Inner projections for two electrons on a sphere around a magnetic monopole

Two electrons on a sphere that is pierced evenly by four flux quanta have H = ½(π₁² + π₂²) + V, with V = 3/r along the chord r, for unit radius. For a radius of 3 bohr the energy is E/9 hartree. The π are kinetic momenta, every Landau level is kept, and there is no Zeeman term. E is the second level with total angular momentum 0, whose states are spatially symmetric.

Bounds are rounded outwards (lower ones down, upper ones up). Gaps come from the printed numbers.

Write the state as f(r) times the free state in the lowest Landau level. On f, H = 2 + K + V, and means ⟨…⟩ have the weight r⁹ on [0, 2]. Here Krᵏ = ¼k(k + 10) rᵏ − k(k + 8) rᵏ⁻², so Kr = −9/r + (11/4)r and Kr² = −20 + 6r². Its levels are 0, 6, 14, 24, … ⟨Krᵏ⟩ = 0 and ⟨r⟩ = 20/11 give ⟨r⁻¹⟩ = 5/9, ⟨r²⟩ = 10/3, ⟨r³⟩ = 80/13, ⟨r⁴⟩ = 80/7 and ⟨r⁵⟩ = 64/3.

Schwarz's inequality gives V ≥ |g⟩⟨g|/⟨g²/V⟩ for any g. Choosing g = (K − ε)f makes this weaker repulsion solvable: it lifts as many of K's levels above ε as the quadratic form G = ⟨fg⟩ + ⟨g²/V⟩ has negative directions. Try f = 1 − (3/10)r², with Kf = 6 − (9/5)r² and 1/V = r/3:
⟨f²⟩ = ⟨1 − (3/5)r² + (9/100)r⁴⟩ = 1 − 2 + 36/35 = 1/35
⟨rf²⟩ = ⟨r − (3/5)r³ + (9/100)r⁵⟩ = 20/11 − 48/13 + 48/25 = 164/3575.
So G = (164/10725)(ε − 6)² − (1/35)(ε − 6), negative from 6.000 to 7.868. Hence E − 2 ≥ 7.868.

At ε = 7.93, one of two levels must be lifted:
f = 1 + 0.958r − 0.82r²
g = −8.622/r + 8.47 − 4.96244r + 1.5826r²
⟨fg⟩ ≈ −0.177353
⟨g²/V⟩ ≈ 0.177305.
G ≈ −0.000048 < 0, so E − 2 ≥ 7.93. Bazley's projection on 2, 3, 4, 8 and 16 of K's eigenfunctions gives 7.890, 7.9282, 7.93121, 7.9317883 and 7.931793252.

Building f from the first n of 1, r, r², …, with Rayleigh–Ritz in the same, encloses E − 2. Gaps are relative to V's shift of this level, about 1.93.
n | lower | upper | gap | time
3 | 7.9305 | 7.9320 | 0.078% | 10 ms
4 | 7.9317920 | 7.9317934 | 7.3×10⁻⁵% | 10 ms
6 | 7.93179327737 | 7.93179327743 | 3.1×10⁻⁹% | 20 ms
So 9.93179327737 ≤ E ≤ 9.93179327743.